Raising a lower bound a few Pauli strings at a time: the out-of-plane π electrons of the propargyl radical with its C1–C2 bond stretched to 1.90 Å

The propargyl radical (C₃H₃, SMILES C#C[CH2], with its heavy atoms numbered from the left), with its C1–C2 bond stretched from 1.22 to 1.90 Å. Bond lengths in Å: C2–C3 1.35. We keep 3 electrons in 3 localized ROHF/cc-pVDZ orbitals of the doublet, and freeze the other 18. Filled in the mean field: 1 = π(C2–C3). Half filled: 2 = p(C1). Empty: 3 = π*(C2–C3).

Let a_p and b_p remove an up and a down electron from orbital p, and E_pq = a_p†a_q + b_p†b_q. Then H = Σ h_pq E_pq + ½ Σ (pq|rs) (E_pq E_rs − δ_qr E_ps) is defined by these rounded integrals, with h_pq = h_qp and (pq|rs) = (qp|rs) = (rs|pq). Any others are set to zero. That can drop small repulsion integrals, apart from their mean field, which we add to h. With that and the rounding, this H is only a model of the active space. Energies are in millihartree.
h11 = −1069, h22 = −794, h33 = −779, h12 = −10, h13 = −47, h23 = −41
(11|11) = 454, (11|22) = 205, (11|33) = 460, (22|22) = 548, (22|33) = 225, (33|33) = 494
(12|12) = 8, (13|13) = 135, (23|23) = 15
(11|12) = −24, (11|13) = 4, (11|23) = 30, (22|12) = 34, (22|13) = 39, (22|23) = −55, (33|12) = −21, (33|13) = 14, (33|23) = 31
(12|13) = 20, (12|23) = −8, (13|23) = −14

Number the spin orbitals so that c_p = a_p and c_(p+3) = b_p. The Jordan–Wigner transformation gives each a qubit, with c_j = Z_1⋯Z_(j−1)(X_j + iY_j)/2, so that its occupation is (1 − Z_j)/2. Then H is this sum:
−1457 + 124.25 Z1 + 50.75 Z2 − 39 Z3 + 124.25 Z4 + 50.75 Z5 − 39 Z6 − 9.5 Y1Y2 − 9.5 X1X2 − 16.5 Y2Y3 − 16.5 X2X3 − 9.5 Y4Y5 − 9.5 X4X5 − 16.5 Y5Y6 − 16.5 X5X6 + 49.25 Z1Z2 + 81.25 Z1Z3 + 113.5 Z1Z4 + 51.25 Z1Z5 + 115 Z1Z6 − 11.75 Y1Y3 − 11.75 X1X3 + 52.5 Z2Z3 + 51.25 Z2Z4 + 137 Z2Z5 + 56.25 Z2Z6 + 115 Z3Z4 + 56.25 Z3Z5 + 123.5 Z3Z6 + 49.25 Z4Z5 + 81.25 Z4Z6 − 11.75 Y4Y6 − 11.75 X4X6 + 52.5 Z5Z6 + 2.5 Y1Z2Y3 + 2.5 X1Z2X3 + 2.5 Y4Z5Y6 + 2.5 X4Z5X6 − 2.5 Z1Y2Y3 − 2.5 Z1X2X3 + 6 Z1Y4Y5 + 6 Z1X4X5 − 7.5 Z1Y5Y6 − 7.5 Z1X5X6 + 1.75 Y1Y2Z3 + 6 Y1Y2Z4 − 8.5 Y1Y2Z5 + 5.25 Y1Y2Z6 + 1.75 X1X2Z3 + 6 X1X2Z4 − 8.5 X1X2Z5 + 5.25 X1X2Z6 − 8.5 Z2Y4Y5 − 8.5 Z2X4X5 + 13.75 Z2Y5Y6 + 13.75 Z2X5X6 − 7.5 Y2Y3Z4 + 13.75 Y2Y3Z5 − 7.75 Y2Y3Z6 − 7.5 X2X3Z4 + 13.75 X2X3Z5 − 7.75 X2X3Z6 + 5.25 Z3Y4Y5 + 5.25 Z3X4X5 − 7.75 Z3Y5Y6 − 7.75 Z3X5X6 − 2.5 Z4Y5Y6 − 2.5 Z4X5X6 + 1.75 Y4Y5Z6 + 1.75 X4X5Z6 − Z1Y4Z5Y6 − Z1X4Z5X6 + 2 Y1Y2Y4Y5 + 2 Y1Y2X4X5 − 2 Y1Y2Y5Y6 − 2 Y1Y2X5X6 − Y1Z2Y3Z4 − 9.75 Y1Z2Y3Z5 − 3.5 Y1Z2Y3Z6 + 2 X1X2Y4Y5 + 2 X1X2X4X5 − 2 X1X2Y5Y6 − 2 X1X2X5X6 − X1Z2X3Z4 − 9.75 X1Z2X3Z5 − 3.5 X1Z2X3Z6 − 9.75 Z2Y4Z5Y6 − 9.75 Z2X4Z5X6 − 2 Y2Y3Y4Y5 − 2 Y2Y3X4X5 + 3.75 Y2Y3Y5Y6 + 3.75 Y2Y3X5X6 − 2 X2X3Y4Y5 − 2 X2X3X4X5 + 3.75 X2X3Y5Y6 + 3.75 X2X3X5X6 − 3.5 Z3Y4Z5Y6 − 3.5 Z3X4Z5X6 + 5 Y1Y2Y4Z5Y6 + 5 Y1Y2X4Z5X6 + 5 Y1Z2Y3Y4Y5 + 5 Y1Z2Y3X4X5 − 3.5 Y1Z2Y3Y5Y6 − 3.5 Y1Z2Y3X5X6 + 5 X1X2Y4Z5Y6 + 5 X1X2X4Z5X6 + 5 X1Z2X3Y4Y5 + 5 X1Z2X3X4X5 − 3.5 X1Z2X3Y5Y6 − 3.5 X1Z2X3X5X6 − 3.5 Y2Y3Y4Z5Y6 − 3.5 Y2Y3X4Z5X6 − 3.5 X2X3Y4Z5Y6 − 3.5 X2X3X4Z5X6 + 33.75 Y1Z2Y3Y4Z5Y6 + 33.75 Y1Z2Y3X4Z5X6 + 33.75 X1Z2X3Y4Z5Y6 + 33.75 X1Z2X3X4Z5X6

E₀ is the lowest energy of this finite-basis H for N↑ = 2 up and N↓ = 1 down electrons. ⟨H⟩ is linear in the moments, the expectation values of Pauli strings. As H is real, we can take the state to be real. Then strings with an odd number of Y's have moment zero, and so do those that change N↑ by an odd number. Minimizing ⟨H⟩ over all values of the moments that meet a chosen set of necessary conditions is a semidefinite program, and gives a lower bound (the moment or sum-of-squares hierarchy, or bootstrap).

The conditions that we impose are:
- Box bounds: every moment is within ±1.
- The square O†O has ⟨O†O⟩ ≥ 0 for every real combination O of the operators in a chosen basis, so that their moment matrix ⟨A†B⟩ is positive semidefinite. The basis can hold 1 and any string that is quadratic in the fermions: a single Z, or X or Y on each of two qubits with Z's between them, times i if it has one Y. The matrix has two blocks: mixed, for those that change N↑ by one, and same-spin, for the others. A moment enters the program when it first appears in H or in a condition, so a larger basis can bring new unknowns. So we test a candidate on the known part of its matrix, leaving out the operators whose products with it are new moments.
- Sum rules: ⟨(2N↑ − 4)P⟩ = ⟨(2N↓ − 2)P⟩ = 0 for every operator P that the basis can hold, where 2N↑ = 3 − Z1 − Z2 − Z3 and 2N↓ = 3 − Z4 − Z5 − Z6.

This H is small enough to diagonalize, so we do that first. To make a trial state, we take the main kets of the exact lowest state, and optimize and round their amplitudes. This trial state, which we don't normalize, gives an upper bound. Its kets give the qubits in order, with Z = 1 on 0 and Z = −1 on 1.
ψ = 200|110100⟩ + 41|011001⟩ + 9|011010⟩ + 7|101010⟩ + 6|101001⟩ + 3|110001⟩
Its energy is U ≈ −2105.269, and its correlation energy, counted from its first ket, is 29. By the gap we mean U minus the lower bound, and by a gain or loss a rise or fall of the lower bound. We also use E₀ to judge our progress and decide when to stop.

We start with these operators in the basis:
Block same-spin: all but iY4X5, Y4Y5, iY4Z5X6, Y4Z5Y6, X4X5, iX4Y5, X4Z5X6, iX4Z5Y6, iY5X6, Y5Y6, X5X6 and iX5Y6
The bound is then −2468.

At each step we look for single operators or small groups that would rule out the current minimizer, and shortlist them, mainly by cheap estimates that use ψ. We try each candidate by solving again, and keep the one that raises the bound most per operator. Those that we show or work through are picked afterwards: the winner, and a sample that favours large gains and violations. Choices are made before rounding, and ties or very near ties are broken arbitrarily. Gains, losses and computed bounds follow from the rounded gaps, so a very small gain or loss shows as zero. Moments, matrix entries, weights and other diagnostics are each rounded from unrounded values, so they can disagree in the last digits, or show as zero when small. Numbers are computed in floating point unless they are called proved. Proved bounds are rounded outwards, and the windows between them come from the printed numbers, as do percentages. By the minimizer we mean the optimal moments, taken near their analytic centre if they aren't unique.

The dual solution is a certificate: it writes ⟨H⟩ as the bound plus nonnegative terms, such as weighted squares. A term's slack is its value in ψ, so the slacks add up to the gap and show where the bound, or ψ, falls short. In a tight certificate, an operator's square can therefore have a large weight only if the operator nearly annihilates ψ. A certificate's split into squares isn't unique, so squares that we quote in different places can come from different splits. In tables, O combines the new operators, and perhaps some already in the basis, so that its square has a negative average at the minimizer.

Step 1. The gap is 363. We try 23 candidates, and show 7.
Terms with most slack, taking at most one from each block: 21(1 + ⟨Z2Y5Y6⟩) has 21; 21(1 + ⟨Z2X5X6⟩) has 21.
The off-diagonal moments that lower the minimizer's energy most, relative to ψ, are ⟨Y1Z2Y3Y4Z5Y6⟩ = −1 (−0.39 in ψ; coefficient 33.75 in ⟨H⟩, counting every term with this moment), ⟨Y1Z2Y3X4Z5X6⟩ = −1 (−0.39 in ψ; coefficient 33.75 in ⟨H⟩), ⟨X1Z2X3Y4Z5Y6⟩ = −1 (−0.39 in ψ; coefficient 33.75 in ⟨H⟩) and ⟨X1Z2X3X4Z5X6⟩ = −1 (−0.39 in ψ; coefficient 33.75 in ⟨H⟩).
add | O | ⟨O†O⟩ | in ψ | gain
Y4Y5 | Z2 − Y4Y5 + 0.6 Z6 + 0.6 | −3.4 | 1.1 | 54
Y4Z5Y6 | Z2 − Y4Z5Y6 + 0.6 Z5 + 0.6 | −3.4 | 1.0 | 90
Y4Z5Y6, X4Z5X6, Y5Y6 | Y1Y2 + X1X2 − 0.9 Y5Y6 + 0.8 X4Z5X6 + 0.4 Y4Z5Y6 | −7.6 | 2.4 | 229
Y4Z5Y6, Y5Y6, X5X6 | Y1Y2 + X1X2 − X5X6 + 0.8 Y4Z5Y6 − 0.8 Y5Y6 | −11 | 0.9 | 215
X4X5 | Z2 − X4X5 + 0.6 Z6 + 0.6 | −3.4 | 1.1 | 54
X5X6 | Z4 − X5X6 − 0.6 Z2 + 0.6 | −3.4 | 1.2 | 61
Y2Z3Z4Z5Y6, X2Z3X4, iX2Z3Z4Z5Y6 | Y2Z3Z4Z5Y6 − X2Z3X4 + iX2Z3Z4Z5Y6 | −3.0 | 1.0 | 13
We keep Y4Z5Y6.

Step 2. The gap is 273.2. We try 22 candidates, and show 11.
(a) The minimizer has ⟨Y4Y5⟩ = 1 (0.00 in ψ; coefficient −9.5 in ⟨H⟩), ⟨Z2Y4Y5⟩ = 1 (0.00 in ψ; coefficient −8.5 in ⟨H⟩) and ⟨Z2⟩ = −1.00. For O = Z2 − Y4Y5 + 1,
⟨O†O⟩ = 3 − 2⟨Z2Y4Y5⟩ + 2⟨Z2⟩ − 2⟨Y4Y5⟩ = 3.00 − 2.00 − 2.00 − 2.00 = −3.00, against 1.0 in ψ.
Adding Y4Y5 would constrain ⟨Z2Y4Y5⟩, ⟨Z1Y4Y5⟩, ⟨Z3Y4Y5⟩, ⟨Y1Z2Y3Y4Y5⟩ and 7 more, whose box-bound terms have slack 9 + 6 + 5 + 5 + 20 = 45. It gains 53.6.
(b) The minimizer has ⟨X5X6⟩ = 1 (0.02 in ψ; coefficient −16.5 in ⟨H⟩), ⟨Z4X5X6⟩ = 1 (0.02 in ψ; coefficient −2.5 in ⟨H⟩) and ⟨Z4⟩ = −1.00. For O = Z4 − X5X6 + 1,
⟨O†O⟩ = 3 − 2⟨Z4X5X6⟩ + 2⟨Z4⟩ − 2⟨X5X6⟩ = 3.00 − 2.00 − 2.00 − 2.00 = −3.00, against 1.1 in ψ.
Adding X5X6 would constrain ⟨Z2X5X6⟩, ⟨X5X6⟩, ⟨Z4X5X6⟩, ⟨Y4Y5Z6⟩ and 6 more, whose box-bound terms have slack 21 + 6 + 6 + 4 + 18 = 55. It gains 66.5.
Gains from other candidates: Y4Y5, X4X5 and Y5Y6 → 144.6; Y4Y5, X4X5 and X5X6 → 145.3; X4X5 → 54.2; X4X5, X4Z5X6 and Y5Y6 → 171.5; X4X5, X4Z5X6 and X5X6 → 171.8; X4Z5X6, Y5Y6 and X5X6 → 182.1; Y5Y6 → 60.4; Y5Y6 and X5X6 → 124.8; iY2Z3Z4Z5X6, Y2Z3Z4Z5Y6 and iX2Z3Y4 → 5.7.
We keep X5X6.

Step 3. The gap is 206.7. We try 22 candidates, and show 10.
Off the diagonal, the energy is lowered most by ⟨Y1Z2Y3X4Z5X6⟩ = −1 (−0.39 in ψ; coefficient 33.75 in ⟨H⟩), ⟨X1Z2X3X4Z5X6⟩ = −1 (−0.39 in ψ; coefficient 33.75 in ⟨H⟩) and ⟨Z2Y5Y6⟩ = −1 (−0.02 in ψ; coefficient 13.75 in ⟨H⟩).
The minimizer has ⟨Z2X4Z5X6⟩ = 1 (−0.03 in ψ; coefficient −9.75 in ⟨H⟩) and ⟨Z6⟩ = 1.00. For O = X2Z3Z4Z5X6 − 0.7 Y2Z3Y4 + 0.7 iX2Z3Z4Z5Y6,
⟨O†O⟩ = 1.98 − 1.4⟨Z2X4Z5X6⟩ − 1.4⟨Z6⟩ = 1.98 − 1.40 − 1.40 = −0.82, against 0.74 in ψ.
Adding Y2Z3Y4, X2Z3Z4Z5X6 and iX2Z3Z4Z5Y6 would constrain ⟨Z2X4Z5X6⟩, whose box-bound term has slack 6. They gain 6.0.
Other candidates:
add | O | ⟨O†O⟩ | in ψ | gain
Y4Y5 | Z2 − Y4Y5 + 0.6 Z6 + 0.6 | −3.3 | 1.1 | 47.8
Y4Y5, X4Z5X6, Y5Y6 | Y1Y2 + X1X2 + 0.9 X4Z5X6 − 0.9 Y5Y6 + 0.6 Y4Y5 | −9.1 | 2.1 | 147.9
X4X5 | Z2 − X4X5 + 0.6 Z6 + 0.6 | −3.3 | 1.1 | 46.9
X4X5, X4Z5X6, Y5Y6 | Y1Y2 + X1X2 + 0.9 X4Z5X6 − 0.9 Y5Y6 + 0.6 X4X5 | −9.1 | 2.1 | 147.9
X4Z5X6 | X4Z5X6 + 0.8 Z1 − 0.8 Z2 + 0.5 Y1Z2Y3 | −2.9 | 1.0 | 73.0
X4Z5X6, Y5Y6 | Y1Y2 + X1X2 + X4Z5X6 − Y5Y6 | −7.8 | 2.1 | 115.6
Y5Y6 | Y1Y2 + X1X2 − Y5Y6 | −2.9 | 1.1 | 58.3
iY2Z3X4, Y2Z3Y4, X2Z3Z4Z5X6 | Y2Z3Y4 + 0.7 iY2Z3X4 − 0.7 X2Z3Z4Z5X6 | −0.81 | 0.74 | 5.1
iY2Z3X4, iY2Z3Z4Z5X6, iX2Z3Y4 | iX2Z3Y4 − 0.7 iY2Z3X4 + 0.7 iY2Z3Z4Z5X6 | −0.82 | 0.74 | 5.6
We keep X4Z5X6. To see why X4Z5X6 and Y4Z5Y6 go together, note that X4Z5X6|110100⟩ = Y4Z5Y6|110100⟩. So this ket of ψ is annihilated by X4Z5X6 − Y4Z5Y6. Its square averages to 0.012 in ψ, against 1.0 for X4Z5X6 alone. The new certificate has X4Z5X6 in the square of X4Z5X6 + 0.88 Z6 − 0.57 Y4Z5Y6 + 0.29 Y1Z2Y3 − 0.88 + …, with weight 59, and its cross terms with X4Z5X6 supply all of the coefficient 33.75 of ⟨Y1Z2Y3X4Z5X6⟩ in ⟨H⟩.

Step 4. The gap is 133.7. We try 22 candidates, and show 11.
Terms with most slack: 21(1 + ⟨Z2Y5Y6⟩) has 21; the square of Z6 − Y4Z5Y6 + 0.76 X4Z5X6 − 1.37 + … with weight 42 has 16; 14(1 − ⟨Z2Y4Y5⟩) has 14.
(a) The minimizer has ⟨Z1X4X5⟩ = −1 (0.00 in ψ; coefficient 6 in ⟨H⟩), ⟨Z2X4X5⟩ = 1 (0.00 in ψ; coefficient −8.5 in ⟨H⟩) and ⟨Z1Z2⟩ = 0.72. For O = X4X5 + 0.9 Z1 − 0.9 Z2,
⟨O†O⟩ = 2.62 + 1.8⟨Z1X4X5⟩ − 1.8⟨Z2X4X5⟩ − 1.62⟨Z1Z2⟩ = 2.62 − 1.80 − 1.80 − 1.17 = −2.15, against 1.1 in ψ.
Adding X4X5 would constrain ⟨Z2X4X5⟩, ⟨Y1Z2Y3X4X5⟩, ⟨X1Z2X3X4X5⟩, ⟨Y1Y2X4X5⟩ and 4 more, whose box-bound terms have slack 14 + 5 + 5 + 2 + 6 = 32. It gains 32.3.
(b) The minimizer has ⟨X2X3Y5Y6⟩ = −1 (0.00 in ψ; coefficient 3.75 in ⟨H⟩) and ⟨Z6⟩ = 1.00. For O = iX2Z3Z4Z5Y6 + 0.7 X2Z3Z4Z5X6 + 0.7 iY3Z4X5,
⟨O†O⟩ = 1.98 − 1.4⟨Z6⟩ + 1.4⟨X2X3Y5Y6⟩ = 1.98 − 1.40 − 1.40 = −0.82, against 0.70 in ψ.
Adding X2Z3Z4Z5X6, iX2Z3Z4Z5Y6 and iY3Z4X5 would constrain ⟨X2X3Y5Y6⟩, whose box-bound term has slack 4. They gain 3.4.
Gains from other candidates: Y4Y5 → 32.0; Y4Y5, X4X5 and Y5Y6 → 105.7; iY4Z5X6 → 19.7; Y5Y6 → 42.6; iX5Y6 → 1.8; X1Z2Z3Z4Z5X6, iX1Z2Z3Z4Z5Y6 and iY3Z4X5 → 3.1; iY2Z3Z4X5, iX2Z3Z4Z5Y6 and iX3Z4Z5Y6 → 3.5; Y2Z3Z4Z5Y6, X2Z3Z4X5 and X3Z4X5 → 3.5; X2Z3Z4X5, iY3Z4Z5X6 and Y3Z4Z5Y6 → 3.4.
We keep Y5Y6. Note that Y5Y6|110100⟩ = −X5X6|110100⟩. So this ket of ψ is annihilated by Y5Y6 + X5X6. Its square averages to 0.18 in ψ, against 1.0 for Y5Y6 alone. The new certificate has Y5Y6 in the square of Y5Y6 + 0.96 X5X6 − 0.78 Z4 + 0.1 Y2Y3 + …, with weight 19, and its cross terms with Y5Y6 supply all of the coefficient 3.75 of ⟨Y2Y3Y5Y6⟩ in ⟨H⟩.

Step 5. The gap is 91.1. We try 23 candidates, and show 8.
Terms with most slack: 14(1 − ⟨Z2Y4Y5⟩) has 14; 14(1 − ⟨Z2X4X5⟩) has 14.
Off the diagonal, the energy is lowered most by ⟨Y1Z2Y3Y4Z5Y6⟩ = −0.65 (−0.39 in ψ; coefficient 33.75 in ⟨H⟩), ⟨Y1Z2Y3X4Z5X6⟩ = −0.65 (−0.39 in ψ; coefficient 33.75 in ⟨H⟩), ⟨X1Z2X3Y4Z5Y6⟩ = −0.65 (−0.39 in ψ; coefficient 33.75 in ⟨H⟩) and ⟨X1Z2X3X4Z5X6⟩ = −0.65 (−0.39 in ψ; coefficient 33.75 in ⟨H⟩).
The minimizer has ⟨Z2Y4Y5⟩ = 1 (0.00 in ψ; coefficient −8.5 in ⟨H⟩) and ⟨Z5⟩ = 0.97. For O = Y2Z3Z4Y5 − 0.7 iY2Z3Z4X5 − 0.7 X2Z3X4,
⟨O†O⟩ = 1.98 − 1.4⟨Z5⟩ − 1.4⟨Z2Y4Y5⟩ = 1.98 − 1.36 − 1.40 = −0.78, against 0.59 in ψ.
Adding iY2Z3Z4X5, Y2Z3Z4Y5 and X2Z3X4 would constrain ⟨Z2Y4Y5⟩, whose box-bound term has slack 14. They gain 9.7.
Other candidates:
add | O | ⟨O†O⟩ | in ψ | gain
Y4Y5 | Y4Y5 + 0.8 Y1Y2 + 0.8 X1X2 − 0.5 Y2Y3 | −2.7 | 1.3 | 32.3
X4X5 | X4X5 + 0.8 Y1Y2 + 0.8 X1X2 − 0.5 X2X3 | −2.7 | 1.3 | 32.3
iX4Z5Y6 | X4Z5X6 + 0.8 iX4Z5Y6 + 0.5 Y1Z2Y3 | −0.36 | 0.030 | 20.9
iY2Z3X4, iY2Z3Z4X5, iX2Z3Z4Y5 | iX2Z3Z4Y5 + 0.7 iY2Z3X4 + 0.7 iY2Z3Z4X5 | −0.81 | 0.59 | 11.2
iY2Z3X4, Y2Z3Z4Y5, X2Z3X4 | X2Z3X4 − 0.8 iY2Z3X4 − 0.8 Y2Z3Z4Y5 | −1.2 | 0.69 | 13.5
Y2Z3Y4, iY2Z3Z4X5, X2Z3Z4X5 | X2Z3Z4X5 − 0.8 Y2Z3Y4 − 0.8 iY2Z3Z4X5 | −1.2 | 0.69 | 13.5
iY2Z3Z4X5, iX2Z3Y4, X2Z3Z4X5 | iY2Z3Z4X5 + 0.8 iX2Z3Y4 − 0.8 X2Z3Z4X5 | −1.2 | 0.69 | 13.5
We keep Y4Y5.

Step 6. The gap is 58.8. We try 22 candidates, and show 8.
Terms with most slack: 14(1 − ⟨Z2X4X5⟩) has 14; the square of Z6 − 0.17 Y5Y6 − 0.17 X5X6 − 0.87 + … with weight 85 has 14; 5.0(1 + ⟨Y1Z2Y3X4X5⟩) has 5.
(a) The minimizer has ⟨Z2X4X5⟩ = 1 (0.00 in ψ; coefficient −8.5 in ⟨H⟩), ⟨Z2⟩ = −0.97 and ⟨X4X5⟩ = 0.21. For O = iY2Z3Z4X5 + 0.8 iX2Z3Y4 − 0.8 X2Z3Z4X5,
⟨O†O⟩ = 2.28 − 1.6⟨Z2X4X5⟩ + 1.6⟨Z2⟩ − 1.28⟨X4X5⟩ = 2.28 − 1.60 − 1.55 − 0.27 = −1.14, against 0.69 in ψ.
Adding iY2Z3Z4X5, iX2Z3Y4 and X2Z3Z4X5 would constrain ⟨Z2X4X5⟩, whose box-bound term has slack 14. They gain 12.6.
(b) The minimizer has ⟨Z1X4X5⟩ = −1 (0.00 in ψ; coefficient 6 in ⟨H⟩) and ⟨Z1Z2⟩ = 0.72. For O = X4X5 + 0.9 Z1 − 0.9 Z2,
⟨O†O⟩ = 2.62 + 1.8⟨Z1X4X5⟩ − 1.8⟨Z2X4X5⟩ − 1.62⟨Z1Z2⟩ = 2.62 − 1.80 − 1.80 − 1.17 = −2.15, against 1.1 in ψ.
Adding X4X5 would constrain ⟨Z2X4X5⟩, ⟨Y1Z2Y3X4X5⟩, ⟨X1Z2X3X4X5⟩, ⟨Y1Y2X4X5⟩ and 4 more, whose box-bound terms have slack 14 + 5 + 5 + 2 + 6 = 32. It gains 30.8.
Gains from other candidates: iY4X5 → 2.1; iY4Z5X6 → 21.5; iX4Y5 → 2.1; iX5Y6 → 0.2; iY2Z3X4, iY2Z3Z4X5 and iX2Z3Y4 → 10.6; iX2Z3Y4, iY3Z4X5 and Y3Z4Y5 → 1.5.
We keep X4X5.

Step 7. The gap is 27.97. We try 23 candidates.
Terms with most slack: the square of Z6 − 0.13 Y5Y6 − 0.13 X5X6 − 0.97 + … with weight 78 has 13.
Off the diagonal, the energy is lowered most by ⟨Y1Z2Y3Y4Z5Y6⟩ = −0.65 (−0.39 in ψ; coefficient 33.75 in ⟨H⟩), ⟨Y1Z2Y3X4Z5X6⟩ = −0.65 (−0.39 in ψ; coefficient 33.75 in ⟨H⟩) and ⟨X1Z2X3Y4Z5Y6⟩ = −0.65 (−0.39 in ψ; coefficient 33.75 in ⟨H⟩).
As a check, we then solve for each operator not yet in block same-spin, with these gains: iY4X5 → 3.54; iY4Z5X6 → 22.11; iX4Y5 → 3.54; iX4Z5Y6 → 22.11; iY5X6 → 0.17; iX5Y6 → 0.17.
The best of these is also the best of our candidates. We keep iY4Z5X6. Note that iY4Z5X6|110100⟩ = Y4Z5Y6|110100⟩. So this ket of ψ is annihilated by iY4Z5X6 − Y4Z5Y6. Its square averages to 0.16 in ψ, against 1.0 for iY4Z5X6 alone. The new certificate has iY4Z5X6 in the square of iY4Z5X6 − 0.83 Y4Z5Y6 − 0.26 X4Z5X6 − 0.23 Y1Z2Y3 + …, with weight 67.

Step 8. The gap is 5.86. We try 13 candidates, and show 8.
Terms with most slack: the square of Z1 + 0.59 Z3 − 0.43 iY4Z5X6 + 0.67 + … with weight 19 has 2.7.
(a) The minimizer has ⟨Y4Y5⟩ = 0.23 (0.00 in ψ; coefficient −9.5 in ⟨H⟩), ⟨Z5⟩ = 0.97, ⟨Z2Z5⟩ = −0.99 and ⟨Z2Y4Y5⟩ = 0.02. For O = Z5 + 0.9 Z2 + 0.9 iY4X5 − 0.8 Y4Y5,
⟨O†O⟩ = 3.26 + 1.8⟨Z2Z5⟩ − 1.8⟨Y4Y5⟩ − 1.44⟨Z2Y4Y5⟩ − 1.44⟨Z5⟩ = 3.26 − 1.78 − 0.41 − 0.03 − 1.40 = −0.36, against 0.039 in ψ.
Adding iY4X5 would bring in 6 new moments. It gains 3.10.
(b) The minimizer has ⟨Z1Y4Y5⟩ = −0.280 (0.00 in ψ; coefficient 6 in ⟨H⟩) and ⟨Z5⟩ = 0.9654. For O = iY1Z2Z3Z4X5 − Y1Z2Z3Z4Y5 − 0.3 X1Z2Z3X4,
⟨O†O⟩ = 2.09 − 2⟨Z5⟩ + 0.6⟨Z1Y4Y5⟩ = 2.0900 − 1.9308 − 0.1680 = −0.0088, against 0.10 in ψ.
Adding iY1Z2Z3Z4X5, Y1Z2Z3Z4Y5 and X1Z2Z3X4 gains 0.02.
Gains from other candidates: iX4Y5 → 3.03; iX4Z5Y6 → 0.50; iX5Y6 → 0.16; iY1Z2Z3X4, X1Z2Z3Z4X5 and iX1Z2Z3Z4Y5 → 0.02; iY2Z3X4, Y2Z3Z4Y5 and X2Z3Z4X5 → 0.18; iY2Z3Z4X5, X2Z3X4 and iX2Z3Z4Y5 → 0.18.
We keep iY4X5. Note that iY4X5|110100⟩ = Y4Y5|110100⟩. So this ket of ψ is annihilated by iY4X5 − Y4Y5. Its square averages to 0.012 in ψ, against 1.0 for iY4X5 alone. The new certificate has iY4X5 in the square of iY4X5 − 0.95 Y4Y5 − 0.49 Z1 − 0.45 Z3 + …, with weight 29.

Step 9. The gap is 2.763. We try 4 candidates.
Off the diagonal, the energy is lowered most by ⟨Y1Z2Y3X4Z5X6⟩ = −0.420 (−0.392 in ψ; coefficient 33.75 in ⟨H⟩), ⟨X1Z2X3X4Z5X6⟩ = −0.420 (−0.392 in ψ; coefficient 33.75 in ⟨H⟩), ⟨Y1Z2Y3Y4Z5Y6⟩ = −0.417 (−0.392 in ψ; coefficient 33.75 in ⟨H⟩) and ⟨X1Z2X3Y4Z5Y6⟩ = −0.417 (−0.392 in ψ; coefficient 33.75 in ⟨H⟩).
Gains from some candidates: iX4Y5 → 0.105; iX4Z5Y6 → 0.104; iY5X6 → 0.015; iX5Y6 → 0.012.
A larger group can help where its members can't. So when progress is slow, we may also add many of a block's operators at once, and repeatedly drop those that the certificate needs least. Of the groups along the way that are small enough for one step (never over 14) and keep over 15% of the gain that the pruning starts with, we take the one that gains most per operator. Blocks that lack fewer than four operators are left out. A dash means that the operators added gain too little to be worth pruning, or that pruning left no such group.
block | missing operators | gain from all | group left by pruning | its gain | per operator
same-spin | 4 | 0.293 | iX4Y5, iX4Z5Y6, iY5X6, iX5Y6 | 0.293 | 0.073
mixed | 36 | 2.674 | iY1Z2Z3Z4Z5X6, X1Z2Z3Z4Z5X6, iX1Z2Z3Z4Z5Y6, Y3Y4 | 2.219 | 0.555
We keep iY1Z2Z3Z4Z5X6, X1Z2Z3Z4Z5X6, iX1Z2Z3Z4Z5Y6 and Y3Y4.

Step 10. The gap is 0.544. We try 28 candidates, and show 7.
Off the diagonal, the energy is lowered most by ⟨Z3Y5Y6⟩ = 0.05 (−0.02 in ψ; coefficient −7.75 in ⟨H⟩), ⟨Y1Y3⟩ = 0.04 (0.01 in ψ; coefficient −11.75 in ⟨H⟩) and ⟨X1X3⟩ = 0.04 (0.01 in ψ; coefficient −11.75 in ⟨H⟩).
add | O | ⟨O†O⟩ | in ψ | gain
iX4Y5 | X4X5 + iX4Y5 + 0.7 Z3 − 0.7 Z6 | −0.036 | 0.019 | 0.106
iX4Z5Y6 | X4Z5X6 + 0.9 iX4Z5Y6 + 0.4 Y1Z2Y3 − 0.4 Z3 + 0.39 Z6 | −0.0093 | 0.0062 | 0.134
iY5X6 | Z5 − iY5X6 + 0.8 Z2 − 0.7 X5X6 + 0.3 Y5Y6 − 0.2 Z3 | −0.019 | 0.0033 | 0.022
iX5Y6 | Y5Y6 − iX5Y6 + 0.9 Z1 + 0.9 Z6 | −0.069 | 0.015 | 0.015
Y1Z2Z3Y4, X3X4 | X1Z2Z3Z4Z5X6 + 0.6 iX1Z2Z3Z4Z5Y6 − 0.3 iY1Z2Z3Z4Z5X6 − 0.2 Y3Y4 − 0.2 X3X4 + 0.05 Y1Z2Z3Y4 | −0.0038 | 0.0044 | 0.079
Y1Z2Z3Z4Z5Y6, X3X4 | Y1Z2Z3Z4Z5Y6 + X1Z2Z3Z4Z5X6 − 0.9 iY1Z2Z3Z4Z5X6 + 0.9 iX1Z2Z3Z4Z5Y6 − 0.8 X3X4 | −0.035 | 0.0044 | 0.091
X2Z3Z4Z5X6, iX2Z3Z4Z5Y6 | X1Z2Z3Z4Z5X6 + 0.6 iX1Z2Z3Z4Z5Y6 − 0.4 Y3Y4 − 0.33 iY1Z2Z3Z4Z5X6 − 0.1 X2Z3Z4Z5X6 − 0.1 iX2Z3Z4Z5Y6 | −0.0020 | 0.0022 | 0.050
We keep iX4Z5Y6.

Step 11. The gap is 0.410. We try 27 candidates, and show 9.
add | O | ⟨O†O⟩ | in ψ | gain
iX4Y5, iY5X6, iX5Y6 | iX5Y6 − 0.9 Y5Y6 − 0.8 Z1 − 0.8 Z6 − 0.1 iY5X6 + 0.004 iX4Y5 | −0.021 | 0.010 | 0.217
iY5X6 | iY5X6 + X5X6 + 0.8 Z1 + 0.8 Z6 | −0.019 | 0.014 | 0.012
iX5Y6 | Y5Y6 − iX5Y6 + 0.8 Z1 + 0.8 Z6 | −0.021 | 0.014 | 0.012
iY1Z2Z3X4, iX3Y4 | X1Z2Z3Z4Z5X6 + 0.65 iX1Z2Z3Z4Z5Y6 − 0.44 iY1Z2Z3Z4Z5X6 − 0.43 iX3Y4 − 0.03 iY1Z2Z3X4 | −0.0021 | 0.0035 | 0.047
Y1Z2Z3Y4, X1Z2Z3Z4X5 | X1Z2Z3Z4Z5X6 + 0.57 iX1Z2Z3Z4Z5Y6 − 0.4 Y3Y4 − 0.36 iY1Z2Z3Z4Z5X6 + 0.03 X1Z2Z3Z4X5 + 0.02 Y1Z2Z3Y4 | −0.0012 | 0.0028 | 0.029
Y1Z2Z3Z4Z5Y6 | Y1Z2Z3Z4Z5Y6 + X1Z2Z3Z4Z5X6 − 0.9 iY1Z2Z3Z4Z5X6 + 0.9 iX1Z2Z3Z4Z5Y6 − 0.8 Y3Y4 | −0.033 | 0.0044 | 0.092
Y1Z2Z3Z4Z5Y6, X1Z2Z3Z4X5, iX1Z2Z3Z4Y5 | Y1Z2Z3Z4Z5Y6 + X1Z2Z3Z4X5 + iX1Z2Z3Z4Y5 − 0.9 iY1Z2Z3Z4Z5X6 − 0.5 Y3Y4 | −0.13 | 0.002 | 0.138
iX1Z2Z3Y4, X1Z2Z3Z4X5 | X1Z2Z3Z4Z5X6 + 0.56 iX1Z2Z3Z4Z5Y6 − 0.4 Y3Y4 − 0.36 iY1Z2Z3Z4Z5X6 + 0.03 X1Z2Z3Z4X5 − 0.02 iX1Z2Z3Y4 | −0.0013 | 0.0028 | 0.031
iX3Y4 | X1Z2Z3Z4Z5X6 + 0.62 iX1Z2Z3Z4Z5Y6 − 0.47 iY1Z2Z3Z4Z5X6 − 0.43 iX3Y4 | −0.00092 | 0.0036 | 0.028
We keep Y1Z2Z3Z4Z5Y6. Note that Y1Z2Z3Z4Z5Y6|110100⟩ = −iX1Z2Z3Z4Z5Y6|110100⟩. So this ket of ψ is annihilated by Y1Z2Z3Z4Z5Y6 + iX1Z2Z3Z4Z5Y6. Its square averages to 0.17 in ψ, against 1.0 for Y1Z2Z3Z4Z5Y6 alone. The new certificate has Y1Z2Z3Z4Z5Y6 in the square of X1Z2Z3Z4Z5X6 + 0.89 iX1Z2Z3Z4Z5Y6 + 0.87 Y1Z2Z3Z4Z5Y6 − 0.83 iY1Z2Z3Z4Z5X6 + …, with weight 3.4.

Step 12. The gap is 0.318. We try 25 candidates, and show 10.
add | O | ⟨O†O⟩ | in ψ | gain
iX4Y5 | X4X5 + iX4Y5 + 0.56 Z1 + 0.5 Z6 + 0.1 X1Z2X3 − 0.08 X2X3 | −0.0066 | 0.0086 | 0.033
iY5X6 | Z1 + iY5X6 + X5X6 + Z6 | −0.027 | 0.016 | 0.010
iX5Y6 | Z1 + Y5Y6 − iX5Y6 + Z6 | −0.031 | 0.016 | 0.011
iY1Z2Z3Z4X5, Y1Z2Z3Z4Y5 | iY1Z2Z3Z4X5 − Y1Z2Z3Z4Y5 − iY1Z2Z3Z4Z5X6 − iX1Z2Z3Z4Z5Y6 | −0.031 | 0.016 | 0.043
X1Z2Z3Z4X5 | iY1Z2Z3Z4Z5X6 − Y1Z2Z3Z4Z5Y6 − X1Z2Z3Z4Z5X6 − 0.82 iX1Z2Z3Z4Z5Y6 + 0.8 Y3Y4 − 0.07 X1Z2Z3Z4X5 | −0.0044 | 0.0030 | 0.005
X1Z2Z3Z4X5, iX1Z2Z3Z4Y5 | Y1Z2Z3Z4Z5Y6 + X1Z2Z3Z4X5 − 0.9 iY1Z2Z3Z4Z5X6 + 0.9 iX1Z2Z3Z4Y5 − 0.5 Y3Y4 | −0.093 | 0.0084 | 0.046
X2Z3Z4X5, iX2Z3Z4Y5 | Y1Z2Z3Z4Z5Y6 − 0.9 iY1Z2Z3Z4Z5X6 − 0.9 X2Z3Z4X5 − 0.9 iX2Z3Z4Y5 − 0.5 Y3Y4 | −0.071 | 0.022 | 0.028
iY3X4 | X1Z2Z3Z4Z5X6 + iX1Z2Z3Z4Z5Y6 − 0.9 iY1Z2Z3Z4Z5X6 + 0.9 Y1Z2Z3Z4Z5Y6 + 0.4 iY3X4 − 0.4 Y3Y4 | −0.0032 | 0.00046 | 0.012
X3X4 | Y1Z2Z3Z4Z5Y6 + X1Z2Z3Z4Z5X6 + 0.92 iX1Z2Z3Z4Z5Y6 − 0.9 iY1Z2Z3Z4Z5X6 − 0.4 Y3Y4 − 0.4 X3X4 | −0.0036 | 0.0031 | 0.011
iX3Y4 | iY1Z2Z3Z4Z5X6 − Y1Z2Z3Z4Z5Y6 − X1Z2Z3Z4Z5X6 − iX1Z2Z3Z4Z5Y6 + 0.4 Y3Y4 + 0.4 iX3Y4 | −0.0035 | 0.00052 | 0.011
We keep iX4Y5.

With 15 operators added, the bound is −2105.554 and the gap is 0.285. We stop here to keep the program small.

Gains from completing one block: same-spin → 0.177; mixed → 0.196.
Putting every allowed operator into the basis would leave a gap of 0.089.

A cheaper search takes the candidate with the highest score per operator at each step, without trying the others. Let −v be the lowest eigenvalue that the candidate's block would have at the minimizer, and s the average in ψ of that eigenvector's square. From the same start, each score picks up to 13 operators, and stops sooner if it finds no candidate that fits. These are its picks, and the gap after each:
By the violation v: Y4Y5 → 309; X4Z5X6 → 219.0; Y5Y6 → 159.8; X4X5 → 127.9; X5X6 → 85.1; Y4Z5Y6 → 27.97; iY4Z5X6 → 5.86; iX4Y5 → 2.833; iY4X5 → 2.658; iY5X6 → 2.648; iX5Y6 → 2.491; iX4Z5Y6 → 2.470.
By the relative violation v/(v + s): Y4Z5Y6 → 273.2; iY4Z5X6 → 266.1; X4Z5X6 → 194.5; Y4Y5 → 117.7; iY4X5 → 114.4; X4X5 → 82.3; Y5Y6 → 43.8; X5X6 → 2.763; iX5Y6 → 2.751; iY5X6 → 2.597; iX4Y5 → 2.491; iX4Z5Y6 → 2.470.
By their product v²/(v + s): Y4Z5Y6 → 273.2; X4X5 → 219.0; Y5Y6 and X5X6 → 116.1; X4Z5X6 → 58.8; Y4Y5 → 27.97; iY4Z5X6 → 5.86; iX4Y5 → 2.833; iY4X5 → 2.658; iX5Y6 → 2.648; iY5X6 → 2.491; iX4Z5Y6 → 2.470.
The search above, which also added many operators at once and pruned them, left 0.410 after 13 operators.

The sum-of-squares certificate for the conditions that we chose, rounded to rational numbers and verified in exact arithmetic, proves E₀ ≥ −2105.555. These are some of its main squares:
weight | operator | slack
820 | X4X5 + iX4Y5 + 0.98 iY4X5 − 0.98 Y4Y5 + … | 0.0004
317 | Y2Y3 + iX2Y3 + 0.99 iY2X3 − 0.98 X2X3 + … | 0.0002
132 | Y1Y2 + 0.99 iX1Y2 + 0.99 iY1X2 − 0.98 X1X2 + … | 0.001
99 | Z1 + 0.94 Z3 + 0.77 Z6 + 0.74 Z4 + … | 0.095
3.2 | X1Z2Z3Z4Z5X6 + 0.89 iX1Z2Z3Z4Z5Y6 + 0.87 Y1Z2Z3Z4Z5Y6 − 0.84 iY1Z2Z3Z4Z5X6 + … | 0.007

With the trial state, we have proved −2105.555 ≤ E₀ ≤ −2105.269, a window of 0.286, or 1.0% of ψ's correlation energy. Our earlier diagonalization gave E₀ ≈ −2105.358, so the lower bound is off by 0.197 and the upper by 0.089.